Raising a lower bound with batches of operators: 8 electrons in 6 orbitals of ketene with its C2–O bond stretched to 1.50 Å

Ketene (C₂H₂O, SMILES C=C=O, with its heavy atoms numbered from the left), with its C2–O bond stretched from 1.16 to 1.50 Å. It lies in the yz plane. Bond lengths in Å: C1–C2 1.29. We keep 8 electrons in 6 atom-centred combinations of RHF/6-31G orbitals, and freeze the other 14. They are 1 = s(O), 2 = py(C2), 3 = py(O), 4 = px(O), 5 = px(C1), 6 = px(C2).

Let a_p and b_p remove an up and a down electron from orbital p, and E_pq = a_p†a_q + b_p†b_q. Then H = Σ h_pq E_pq + ½ Σ (pq|rs) (E_pq E_rs − δ_qr E_ps) is defined by these rounded integrals, with h_pq = h_qp and (pq|rs) = (qp|rs) = (rs|pq). Any others are set to zero. That can drop small repulsion integrals, apart from their mean field, which we add to h. With that and the rounding, this H is only a model of the active space. Energies are in millihartree.
h11 = −4827, h22 = −2642, h33 = −4259, h44 = −4287, h55 = −1913, h66 = −2697, h23 = −29, h45 = −18, h46 = −54, h56 = −115
(11|11) = 830, (11|22) = 292, (11|33) = 750, (11|44) = 756, (11|55) = 174, (11|66) = 295, (22|22) = 610, (22|33) = 316, (22|44) = 310, (22|55) = 339, (22|66) = 562, (33|33) = 780, (33|44) = 707, (33|55) = 183, (33|66) = 314, (44|44) = 792, (44|55) = 182, (44|66) = 318, (55|55) = 613, (55|66) = 337, (66|66) = 645
(12|12) = 2, (13|13) = 143, (14|14) = 145, (16|16) = 2, (23|23) = 4, (25|25) = 2, (26|26) = 32, (34|34) = 39, (46|46) = 2, (56|56) = 5
(11|23) = −18, (11|45) = 9, (11|46) = −12, (11|56) = −6, (22|23) = −11, (22|46) = −6, (22|56) = −10, (33|23) = −15, (33|45) = 8, (33|46) = −7, (33|56) = −7, (44|23) = −13, (44|45) = 9, (44|46) = −9, (44|56) = −7, (55|23) = −10, (55|45) = 6, (55|46) = −6, (55|56) = −10, (66|23) = −11, (66|46) = −7, (66|56) = −9
(12|13) = −8, (14|15) = 2, (14|16) = −7, (23|46) = 2, (26|34) = 2

E₀ is the lowest energy of this finite-basis H for 8 electrons with total spin 0. ⟨H⟩ is linear in the moments γ_pq = ⟨E_pq⟩ and Γ(pq|rs) = ⟨E_pq E_rs⟩ − δ_qr γ_ps, the spin-free one- and two-electron reduced density matrices (RDMs). As H is real, we can take the state to be real, with γ_pq = γ_qp and Γ(pq|rs) = Γ(rs|pq) = Γ(qp|sr). Minimizing ⟨H⟩ over all values of the moments that meet a chosen set of necessary conditions is a semidefinite program, and gives a lower bound (the variational 2-RDM method, or bootstrap).

Our operators are the excitations E_pq, the triplet excitations M_pq = √6 b_p†a_q, the singlet pairs S_pq = b_q a_p + b_p a_q, the triplet pairs T_pq = √6 a_q a_p, the hole pairs S† and T†, and c_p = √2 a_p and c†. The square roots only clear fractions. Averaging a state over all directions of its spin leaves γ and Γ unchanged, so we always do so, for trial states too. Then γ and Γ determine the averages of our operators' products, through ⟨a_p†a_q⟩ = γ_pq/2, ⟨a_p†b_r†b_s a_q⟩ = [2Γ(pq|rs) + Γ(ps|rq)]/6 and ⟨a_p†a_r†a_s a_q⟩ = [Γ(pq|rs) − Γ(ps|rq)]/6, and the same with a and b exchanged.

The N-representability conditions that we impose are:
- Sum rules, two for the number of electrons and one for the total spin: Σ γ_pp = 8, Σ_r Γ(pq|rr) = 7γ_pq and Σ_r Γ(pr|rq) = −2γ_pq.
- The square O†O has ⟨O†O⟩ ≥ 0 for every real combination O of the operators in a chosen basis, so that their moment matrix ⟨A†B⟩ is positive semidefinite. It has a block for each type of operator, and the constant 1 counts as type E. Complete blocks give the P (S, T), Q (S†, T†) and G (E, M) conditions.

For a cubic operator O, the three-body terms cancel in the anticommutator {O†, O} = O†O + OO†, which we take as its square. So ⟨{O†, O}⟩ ≥ 0 is one more condition on the same moments (Erdahl). Cubic operators in the basis get blocks of their own, with entries ⟨{A†, B}⟩. The blocks Ec and Ma hold the products E_pq c_r (spin 1/2) and M_pq a_r (spin 3/2), and if complete they give the T2 condition. Sc and Ta hold S_pq c_r (spin 1/2) and T_pq a_r (spin 3/2), and give T1. Not all are independent, as S_pq c_r + S_qr c_p + S_rp c_q = 0.

This H is small enough to diagonalize, so we do that first. To make a trial state, we take the main kets of the exact lowest state, and optimize and round their amplitudes. This trial state, which we don't normalize, gives an upper bound. In its kets, pq creates the singlet pair a_p†b_q† + a_q†b_p†, and pp creates a_p†b_p†.
ψ = 500|11 33 44 56⟩ + 365|11 33 44 55⟩ + 354|11 23 44 56⟩ + 300|11 33 44 66⟩ + 270|11 23 44 55⟩ − 210|11 33 45 66⟩ + 191|11 23 44 66⟩ + 170|11 33 46 55⟩ + 81|11 22 44 56⟩ + 67|11 22 44 55⟩ − 66|11 23 45 66⟩ + 60|11 23 46 55⟩ + 43|11 22 44 66⟩ + 34|11 33 55 66⟩ + 21|11 26 35 44⟩ − 14|11 22 33 44⟩ + 12|11 22 33 45⟩ − 9|11 22 45 66⟩ + 8|11 22 46 55⟩ − 8|22 33 44 56⟩ + 7|11 23 55 66⟩ − 7|22 33 44 55⟩ + 4|11 26 34 55⟩ − 4|22 33 44 66⟩ − 3|33 44 55 66⟩ − 2|11 22 33 55⟩
Its energy is U ≈ −17921.902, and its correlation energy, counted from the determinant of its most occupied natural orbitals, is 60. The orbitals hold 2.00, 0.47, 1.53, 1.89, 1.12 and 0.99 electrons. By the gap we mean U minus the lower bound, and by a gain or loss a rise or fall of the lower bound. We also use E₀ to judge our progress and decide when to stop.

We start with every linear and quadratic operator in the basis. The bound is then −17922.965.

For a large molecule, one solve for each operator is too slow, so here we add batches of up to 6. A candidate is an operator or small group that would give its block a negative eigenvalue at the minimizer, and its square is that of the lowest eigenvector. In each round we shortlist up to 80 candidates, by cheap estimates that use ψ. Choices are made before rounding, and ties or very near ties are broken arbitrarily. Gains, losses and computed bounds follow from the rounded gaps, so a very small gain or loss shows as zero. Moments, matrix entries, weights and other diagnostics are each rounded from unrounded values, so they can disagree in the last digits, or show as zero when small. Numbers are computed in floating point unless they are called proved. Proved bounds are rounded outwards, and the windows between them come from the printed numbers, as do percentages. By the minimizer we mean the optimal moments, taken near their analytic centre if they aren't unique.

If a square averages to −v at the minimizer, forcing it up to zero should raise the bound by about kv²/2, where k is its stiffness. A new operator often gains more than that, since it allows other squares too. One extra solve gives the stiffness of every square: 1/k = gᵀ(∇²Φ)⁻¹g, where g is the gradient of that average with respect to the independent moments, and Φ = −μ Σ log det is the interior-point solver's barrier, summed over the blocks and scalar inequalities, at the central path's point with μ = gap/200.

Candidates can overlap, if they push the minimizer the same way. With C_ij = g_iᵀ(∇²Φ)⁻¹g_j, the overlap of two is C_ij/√(C_ii C_jj), and a batch's joint estimate is the maximum of w·v − wᵀCw/2 over weights w ≥ 0. We fill batches in several ways: by violation per operator, by estimate per operator, by whatever adds most to the joint estimate per operator, and by estimate within each of the two most promising blocks, if that gives a full batch that is new. To offset the factors √6, we divide the violations in blocks Ma and Ta by 1.5 before comparing them. We then solve again for each batch and keep the best. The gains of single candidates and pairs are shown only for comparison, and the pairs are mostly those with the lowest and highest overlaps.

The dual solution is a certificate: it writes ⟨H⟩ as the bound plus nonnegative terms, such as weighted squares. A term's slack is its value in ψ, so the slacks add up to the gap and show where the bound, or ψ, falls short. In a tight certificate, an operator's square can therefore have a large weight only if the operator nearly annihilates ψ. A certificate's split into squares isn't unique, so squares that we quote in different places can come from different splits.

Round 1. The gap is 1.063.
Slack in each block or other part of the certificate, leaving out any that rounds to zero: E 0.37, M 0.20, S 0.11, S† 0.14, T† 0.24.
Terms with most slack, taking at most one from each block: the square of E42 + 0.83 E52 + 0.75 E62 − 0.52 E53 + … with weight 17 has 0.17; the square of T23† + 0.14 T46† − 0.08 T45† − 0.03 T56† with weight 86 has 0.16.
The off-diagonal moments that lower the minimizer's energy most, relative to ψ, are Γ(26|62) = −0.271 (−0.245 in ψ; coefficient 32 in ⟨H⟩, counting every term with this moment), Γ(26|26) = −0.021 (−0.012 in ψ; coefficient 32 in ⟨H⟩) and Γ(12|31) = −0.7800 (−0.7821 in ψ; coefficient −16 in ⟨H⟩).
The candidates in any of the batches:
add | lowest eigenvector of the enlarged matrix | eigenvalue −v | eigenvector's square in ψ | k | kv²/2 | gain
E62c3, E63c2 | 0.8 E62c3 − 0.6 E63c2 | −0.0022 | 0.0068 | 3600 | 0.009 | 0.011
M22a5, M32a6, M55a6, M65a6 | 0.8 M65a6 + 0.6 M55a6 + 0.1 M22a5 + 0.08 M32a6 | −0.0067 | 0.0040 | 3800 | 0.085 | 0.100
M25a6, M35a6 | M35a6 + 0.3 M25a6 | −0.0028 | 0.0022 | 4100 | 0.016 | 0.024
S22c3, S26c5, S55c2, S66c2 | 0.9 S22c3 + 0.3 S66c2 − 0.2 S55c2 − 0.2 S26c5 | −0.015 | 0.0059 | 730 | 0.082 | 0.065
Some pairs of them:
one | other | overlap | gain from both
E62c3, E63c2 | M22a5, M32a6, M55a6, M65a6 | 0.46 | 0.100
E62c3, E63c2 | S22c3, S26c5, S55c2, S66c2 | −0.03 | 0.088
M25a6, M35a6 | S22c3, S26c5, S55c2, S66c2 | 0.30 | 0.067
The batches:
filled by | candidates | sum of estimates | joint estimate | gain
most violated | S22c3, S26c5, S55c2, S66c2; E62c3, E63c2 | 0.091 | 0.091 | 0.088
highest estimates | M22a5, M32a6, M55a6, M65a6; M25a6, M35a6 | 0.101 | 0.088 | 0.103
best joint estimate | M22a5, M32a6, M55a6, M65a6; M25a6, M35a6 | 0.101 | 0.088 | 0.103
We keep M22a5, M25a6, M32a6, M35a6, M55a6 and M65a6.

Round 2. The gap is 0.960.
The candidates in any of the batches:
add | eigenvector | −v | in ψ | k | kv²/2 | gain
M23a5 | 0.7 M65a6 + 0.6 M55a6 + 0.2 M22a5 − 0.08 M23a5 + … | −0.0029 | 0.0038 | 9800 | 0.041 | 0.055
M24a5 | 0.9 M35a6 + 0.5 M25a6 + 0.09 M24a5 | −0.0018 | 0.0015 | 11000 | 0.018 | 0.021
M32a5 | 0.8 M65a6 + 0.6 M55a6 + 0.1 M32a6 + 0.07 M32a5 + … | −0.0014 | 0.0031 | 46000 | 0.045 | 0.034
M34a5, M62a5 | 0.7 M25a6 − 0.5 M34a5 − 0.4 M35a6 + 0.05 M62a5 | −0.0032 | 0.0021 | 5400 | 0.028 | 0.041
M54a6, M64a5 | 0.6 M55a6 + 0.5 M65a6 + 0.5 M54a6 + 0.3 M64a5 + … | −0.0028 | 0.0028 | 7100 | 0.028 | 0.047
M62a3 | 0.8 M62a3 + 0.5 M65a6 + 0.4 M55a6 + 0.1 M22a5 + … | −0.0050 | 0.0033 | 4600 | 0.058 | 0.091
S22c3, S46c2, S55c3, S66c3 | 0.9 S22c3 − 0.3 S46c2 + 0.3 S66c3 − 0.2 S55c3 | −0.011 | 0.0041 | 1300 | 0.079 | 0.084
Some pairs of them:
one | other | overlap | gain from both
M24a5 | M54a6, M64a5 | −0.06 | 0.066
M32a5 | M34a5, M62a5 | 0.01 | 0.080
M34a5, M62a5 | M62a3 | 0.42 | 0.103
M34a5, M62a5 | S22c3, S46c2, S55c3, S66c3 | 0.46 | 0.088
The batches:
filled by | candidates | sum of estimates | joint estimate | gain
most violated | M62a3; S22c3, S46c2, S55c3, S66c3; M23a5 | 0.178 | 0.13 | 0.169
highest estimates | M62a3; M32a5; M23a5; M24a5; M34a5, M62a5 | 0.190 | 0.14 | 0.171
best joint estimate | M62a3; M23a5; M32a5; M24a5; M54a6, M64a5 | 0.190 | 0.15 | 0.169
We keep M23a5, M24a5, M32a5, M34a5, M62a3 and M62a5. The new certificate has M24a5 in the square of M25a6 − 0.52 M34a5 − 0.13 M35a6 + 0.08 M24a5 + …, with weight 17, and its cross terms with M24a5 supply −2.6 of the coefficient −12 of Γ(46|55) in ⟨H⟩.

Round 3. The gap is 0.789.
Slack by part: E 0.27, M 0.07, S 0.07, S† 0.12, T† 0.17, Ma 0.09.
Off the diagonal, the energy is lowered most by Γ(26|62) = −0.262 (−0.245 in ψ; coefficient 32 in ⟨H⟩), Γ(26|26) = −0.017 (−0.012 in ψ; coefficient 32 in ⟨H⟩), γ46 = 0.3131 (0.3118 in ψ; coefficient −108 in ⟨H⟩) and Γ(11|46) = 0.6262 (0.6235 in ψ; coefficient −24 in ⟨H⟩).
The candidates in any of the batches:
add | eigenvector | −v | in ψ | k | kv²/2 | gain
M22a6 | 0.7 M65a6 + 0.6 M55a6 + 0.3 M62a3 + 0.04 M22a6 + … | −0.00034 | 0.0017 | 93000 | 0.005 | 0.010
M32a4, M54a6, M64a6 | 0.7 M54a6 + 0.4 M64a6 + 0.4 M55a6 + 0.3 M65a6 + … | −0.0053 | 0.0013 | 4500 | 0.063 | 0.097
M33a5 | 0.6 M22a5 + 0.5 M33a5 + 0.4 M65a6 + 0.4 M55a6 + … | −0.0021 | 0.0015 | 6900 | 0.015 | 0.024
M34a6 | 0.7 M25a6 − 0.6 M35a6 − 0.4 M34a5 − 0.1 M34a6 + … | −0.00084 | 0.0013 | 19000 | 0.007 | 0.011
M43a5, M52a6 | 0.6 M25a6 + 0.4 M62a5 − 0.4 M35a6 − 0.4 M34a5 + … | −0.0073 | 0.0047 | 820 | 0.022 | 0.043
M44a5 | 0.8 M65a6 − 0.5 M44a5 + 0.3 M55a6 + 0.1 M22a5 + … | −0.0016 | 0.0013 | 10000 | 0.013 | 0.024
M52a5, M52a6 | 0.8 M25a6 − 0.5 M34a5 − 0.4 M35a6 + 0.1 M62a5 + … | −0.0020 | 0.0019 | 14000 | 0.028 | 0.033
Some pairs of them:
one | other | overlap | gain from both
M33a5 | M34a6 | −0.17 | 0.040
M33a5 | M44a5 | 0.99 | 0.024
M34a6 | M44a5 | −0.17 | 0.040
M34a6 | M52a5, M52a6 | 0.46 | 0.048
The batches:
filled by | candidates | sum of estimates | joint estimate | gain
most violated | M43a5, M52a6; M33a5; M32a4, M54a6, M64a6 | 0.100 | 0.082 | 0.152
highest estimates | M32a4, M54a6, M64a6; M33a5; M52a5, M52a6 | 0.106 | 0.081 | 0.154
best joint estimate | M32a4, M54a6, M64a6; M44a5; M22a6; M34a6 | 0.088 | 0.090 | 0.164
We keep M22a6, M32a4, M34a6, M44a5, M54a6 and M64a6. To see why M54a6 and M64a6 go together, note that M54a6|11 33 44 66⟩ = −M64a6|11 33 44 56⟩. These kets have amplitudes 300 and 500 in ψ, so they cancel in M54a6 + 0.6 M64a6. Its square averages to 0.0045 in ψ, against 0.61 for M54a6 alone. The new certificate has M64a6 in the square of M65a6 + 0.57 M54a6 + 0.54 M55a6 + 0.32 M64a6 + …, with weight 33, and its cross terms with M64a6 supply −11 of the coefficient −12 of Γ(46|55) in ⟨H⟩.

Round 4. The gap is 0.625.
Terms with most slack: the square of E66 + 0.6 E22 − 0.57 E55 + 0.55 E56 + … with weight 91 has 0.14; the square of T24† − 0.32 T36† + 0.31 T35† + 0.21 T26† + … with weight 47 has 0.06; the square of M65a6 + 0.72 M55a6 + 0.62 M54a6 + 0.53 M62a3 + … with weight 26 has 0.042.
The candidates in any of the batches:
add | eigenvector | −v | in ψ | k | kv²/2 | gain
M23a6 | 0.7 M54a6 + 0.6 M62a3 + 0.3 M64a6 + 0.09 M23a6 + … | −0.00072 | 0.00081 | 18000 | 0.005 | 0.011
M24a6 | 0.8 M25a6 − 0.5 M34a6 + 0.3 M24a5 − 0.2 M24a6 + … | −0.0013 | 0.0030 | 8600 | 0.007 | 0.014
M33a6 | 0.6 M33a6 + 0.5 M22a6 − 0.4 M44a5 + 0.3 M65a6 + … | −0.0012 | 0.00076 | 15000 | 0.011 | 0.021
M42a3 | 0.6 M42a3 + 0.5 M62a3 + 0.4 M55a6 + 0.3 M44a5 + … | −0.0011 | 0.00062 | 22000 | 0.013 | 0.017
M43a5, M52a6 | 0.7 M25a6 − 0.4 M35a6 + 0.4 M62a5 − 0.3 M34a5 + … | −0.0051 | 0.0036 | 1300 | 0.017 | 0.029
M44a6 | 0.6 M44a6 − 0.5 M65a6 + 0.5 M55a6 + 0.3 M44a5 + … | −0.0010 | 0.00054 | 34000 | 0.017 | 0.022
M52a3 | 0.7 M52a3 + 0.6 M62a3 + 0.2 M55a6 + 0.2 M44a5 + … | −0.0013 | 0.00084 | 9400 | 0.008 | 0.009
M52a5, M52a6 | 0.8 M25a6 − 0.4 M34a5 − 0.4 M35a6 + 0.09 M62a5 + … | −0.0015 | 0.0012 | 22000 | 0.025 | 0.036
M63a5 | 0.9 M25a6 − 0.4 M34a5 − 0.2 M35a6 − 0.025 M63a5 + … | −0.00061 | 0.00076 | 99000 | 0.018 | 0.018
S22c3, S46c2, S55c3, S66c3 | 0.9 S22c3 + 0.3 S66c3 − 0.3 S46c2 − 0.2 S55c3 | −0.0043 | 0.0035 | 1600 | 0.015 | 0.013
Some pairs of them:
one | other | overlap | gain from both
M23a6 | M63a5 | −0.37 | 0.033
M33a6 | M44a6 | 0.85 | 0.022
M43a5, M52a6 | S22c3, S46c2, S55c3, S66c3 | 0.77 | 0.029
M44a6 | M63a5 | 0.16 | 0.039
The batches:
filled by | candidates | sum of estimates | joint estimate | gain
most violated | M43a5, M52a6; S22c3, S46c2, S55c3, S66c3 | 0.032 | 0.018 | 0.029
highest estimates | M63a5; M44a6; M42a3; M52a5, M52a6; M33a6 | 0.084 | 0.055 | 0.084
best joint estimate | M63a5; M23a6; M44a6; M24a6; M42a3; M52a3 | 0.068 | 0.067 | 0.126
We keep M23a6, M24a6, M42a3, M44a6, M52a3 and M63a5.

Round 5. The gap is 0.499.
The candidates in any of the batches:
add | eigenvector | −v | in ψ | k | kv²/2 | gain
M22a4 | 0.7 M32a4 − 0.4 M62a3 − 0.2 M54a6 + 0.2 M22a4 + … | −0.0015 | 0.00042 | 14000 | 0.016 | 0.023
M22a4, M54a5, M64a5 | 0.5 M64a5 + 0.5 M32a4 − 0.3 M64a6 + 0.2 M54a5 + … | −0.0023 | 0.00039 | 13000 | 0.034 | 0.061
M23a4 | 0.6 M52a3 − 0.5 M32a4 + 0.4 M62a3 − 0.1 M23a4 + … | −0.0018 | 0.0015 | 4900 | 0.008 | 0.012
M33a4 | 0.7 M32a4 − 0.4 M62a3 − 0.3 M52a3 − 0.2 M33a4 + … | −0.0015 | 0.00054 | 16000 | 0.018 | 0.026
M43a5 | 0.8 M25a6 − 0.4 M34a6 + 0.2 M24a5 + 0.022 M43a5 + … | −0.00023 | 0.0021 | 85000 | 0.002 | 0.006
M43a5, M52a6, M53a6 | 0.7 M25a6 + 0.4 M62a5 + 0.3 M52a6 + 0.3 M43a5 + … | −0.0043 | 0.0021 | 980 | 0.009 | 0.012
M45a6 | 0.6 M42a3 − 0.6 M45a6 − 0.2 M62a3 − 0.2 M44a6 + … | −0.00059 | 0.00038 | 22000 | 0.004 | 0.008
M54a5 | 0.7 M54a6 − 0.4 M52a3 − 0.3 M65a6 − 0.2 M54a5 + … | −0.00033 | 0.00042 | 79000 | 0.004 | 0.008
M64a5 | 0.7 M64a5 − 0.5 M64a6 − 0.3 M52a3 + 0.3 M55a6 + … | −0.00069 | 0.0012 | 15000 | 0.004 | 0.009
Some pairs of them:
one | other | overlap | gain from both
M22a4 | M33a4 | 0.90 | 0.031
M23a4 | M33a4 | 0.59 | 0.030
M43a5, M52a6, M53a6 | M45a6 | −0.23 | 0.026
M43a5, M52a6, M53a6 | M64a5 | 0.00 | 0.022
The batches:
filled by | candidates | sum of estimates | joint estimate | gain
most violated | M23a4; M22a4; M33a4; M43a5, M52a6, M53a6 | 0.051 | 0.025 | 0.058
highest estimates | M33a4; M22a4; M23a4; M54a5; M45a6; M64a5 | 0.054 | 0.023 | 0.073
best joint estimate | M33a4; M22a4, M54a5, M64a5; M45a6; M43a5 | 0.058 | 0.045 | 0.071
We keep M22a4, M23a4, M33a4, M45a6, M54a5 and M64a5.

Round 6. The gap is 0.426.
The candidates in any of the batches:
add | eigenvector | −v | in ψ | k | kv²/2 | gain
M32a3 | 0.9 M35a6 − 0.3 M32a3 + 0.2 M34a5 + 0.08 M25a6 + … | −0.00034 | 0.00054 | 43000 | 0.002 | 0.006
M42a5 | 0.9 M25a6 − 0.3 M34a6 − 0.3 M35a6 − 0.006 M42a5 + … | −0.000062 | 0.0013 | 320000 | 0.001 | 0.002
M42a5, M52a6 | 0.9 M25a6 − 0.3 M34a5 + 0.2 M62a5 − 0.2 M34a6 + … | −0.0014 | 0.0018 | 5500 | 0.005 | 0.015
M43a5, M52a6, M53a6 | 0.7 M25a6 + 0.4 M62a5 + 0.3 M52a6 + 0.3 M43a5 + … | −0.0050 | 0.0018 | 1000 | 0.013 | 0.022
M43a5, M53a5 | 0.9 M35a6 − 0.3 M25a6 + 0.2 M34a5 + 0.2 M34a6 + … | −0.00092 | 0.0010 | 28000 | 0.012 | 0.017
M52a5, M52a6 | 0.7 M25a6 − 0.6 M35a6 − 0.3 M34a5 − 0.2 M34a6 + … | −0.00041 | 0.0011 | 54000 | 0.005 | 0.010
M53a5 | 0.9 M35a6 + 0.4 M34a5 − 0.2 M34a6 − 0.023 M53a5 + … | −0.00014 | 0.0015 | 29000 | <0.001 | 0.002
M63a6 | 0.8 M35a6 − 0.4 M25a6 + 0.3 M34a5 + 0.018 M63a6 + … | −0.00011 | 0.00072 | 65000 | <0.001 | 0.002
Some pairs of them:
one | other | overlap | gain from both
M32a3 | M53a5 | 0.85 | 0.009
M42a5 | M52a5, M52a6 | 0.24 | 0.021
M42a5 | M53a5 | 0.00 | 0.007
M53a5 | M63a6 | 0.78 | 0.004
The batches:
filled by | candidates | sum of estimates | joint estimate | gain
most violated | M43a5, M52a6, M53a6; M32a3; M53a5; M63a6 | 0.015 | 0.015 | 0.032
highest estimates | M43a5, M53a5; M42a5, M52a6; M32a3; M63a6 | 0.019 | 0.013 | 0.039
best joint estimate | M43a5, M53a5; M52a5, M52a6; M32a3; M42a5 | 0.020 | 0.013 | 0.049
We keep M32a3, M42a5, M43a5, M52a5, M52a6 and M53a5.

Round 7. The gap is 0.377.
The candidates in any of the batches:
add | eigenvector | −v | in ψ | k | kv²/2 | gain
M42a6, M43a6, M62a6 | 0.4 M62a5 − 0.4 M35a6 + 0.4 M43a5 + 0.4 M43a6 + … | −0.0014 | 0.00074 | 18000 | 0.018 | 0.036
M43a4 | 0.6 M62a5 + 0.5 M52a6 − 0.4 M32a3 − 0.1 M43a4 + … | −0.0010 | 0.00060 | 21000 | 0.011 | 0.013
M43a6 | 0.6 M32a3 + 0.6 M35a6 + 0.3 M34a6 − 0.07 M43a6 + … | −0.00041 | 0.0010 | 73000 | 0.006 | 0.011
M43a6, M62a6 | 0.5 M62a5 + 0.4 M52a5 + 0.4 M62a6 − 0.3 M35a6 + … | −0.0013 | 0.00039 | 21000 | 0.018 | 0.026
M52a4 | 0.7 M62a5 + 0.5 M52a6 − 0.3 M32a3 − 0.1 M52a4 + … | −0.0010 | 0.00040 | 27000 | 0.014 | 0.019
M53a6 | 0.6 M62a5 + 0.5 M52a6 − 0.3 M32a3 − 0.2 M53a6 + … | −0.00078 | 0.00050 | 23000 | 0.007 | 0.012
M62a4 | 0.6 M62a5 + 0.5 M52a6 − 0.3 M32a3 + 0.09 M62a4 + … | −0.0011 | 0.00061 | 23000 | 0.014 | 0.019
M63a6 | 0.6 M62a5 + 0.5 M52a6 − 0.4 M32a3 + 0.1 M63a6 + … | −0.0011 | 0.00052 | 24000 | 0.015 | 0.017
Some pairs of them:
one | other | overlap | gain from both
M43a4 | M62a4 | 0.98 | 0.021
M43a4 | M63a6 | 0.99 | 0.023
M43a6 | M53a6 | 0.38 | 0.025
M43a6 | M62a4 | 0.38 | 0.026
The batches:
filled by | candidates | sum of estimates | joint estimate | gain
most violated | M62a4; M63a6; M43a4; M52a4; M53a6; M43a6 | 0.067 | 0.016 | 0.051
highest estimates | M62a4; M63a6; M52a4; M43a4; M43a6, M62a6 | 0.072 | 0.018 | 0.073
best joint estimate | M62a4; M42a6, M43a6, M62a6; M63a6; M52a4 | 0.061 | 0.022 | 0.078
We keep M42a6, M43a6, M52a4, M62a4, M62a6 and M63a6.

With 42 operators added, the bound is −17922.201 and the gap is 0.299. We stop here, because we find too few candidates to choose between batches.

To judge what completing one block would gain, we can add up kv²/2 over the negative eigenvectors that it would have at the last minimizer:
block | lowest eigenvalue | Σ kv²/2 | gain
Ec | −0.0029 | 0.41 | 0.268
Ma | −0.00079 | 0.031 | 0.035
Sc | −0.0017 | 0.062 | 0.076
Ta | 0 | 0 | 0.000
Completing every cubic block would leave a gap of 0.030.

The sum-of-squares certificate for the conditions that we chose, rounded to rational numbers and verified in exact arithmetic, proves E₀ ≥ −17922.201. These are some of its main squares:
weight | operator | slack
93 | M44 + M55 + 0.99 M22 + 0.99 M33 + … | 0.0001
116 | M64a6 − 0.9 M22a4 − 0.89 M33a4 + 0.85 M54a5 + … | 0.004
29 | M35a6 − 0.34 M43a6 − 0.3 M43a5 − 0.3 M62a6 + … | 0.021
24 | M54a5 − 0.76 M54a6 + 0.71 M64a5 − 0.53 M22a4 + … | 0.010
22 | M32a4 + 0.72 M52a3 + 0.53 M44a6 + 0.48 M55a6 + … | 0.015
17 | M62a5 + 0.93 M52a6 − 0.42 M62a6 − 0.37 M32a3 + … | 0.007
Note that M64a5|11 23 44 55⟩ = −M54a5|11 23 44 56⟩. These kets have amplitudes 270 and 354 in ψ, so they cancel in M64a5 + 0.76 M54a5. Its square averages to 0.005 in ψ, against 1.1 for M64a5 alone.
Note that M44a6|11 33 45 66⟩ = −M55a6|11 33 45 66⟩. So this ket of ψ is annihilated by M44a6 + M55a6. Its square averages to 0.0034 in ψ, against 0.20 for M44a6 alone.
Note that (M62a5)†|11 33 44 66⟩ = −(M52a6)†|11 33 44 55⟩. These kets have amplitudes 300 and 365 in ψ, so they cancel in the adjoint of M62a5 + 0.82 M52a6. Its square averages to 0.34 in ψ, against 1.0 for M62a5 alone.

With the trial state, we have proved −17922.201 ≤ E₀ ≤ −17921.901, a window of 0.300, or 0.50% of ψ's correlation energy. Our earlier diagonalization gave E₀ ≈ −17921.925, so the lower bound is off by 0.276 and the upper by 0.024.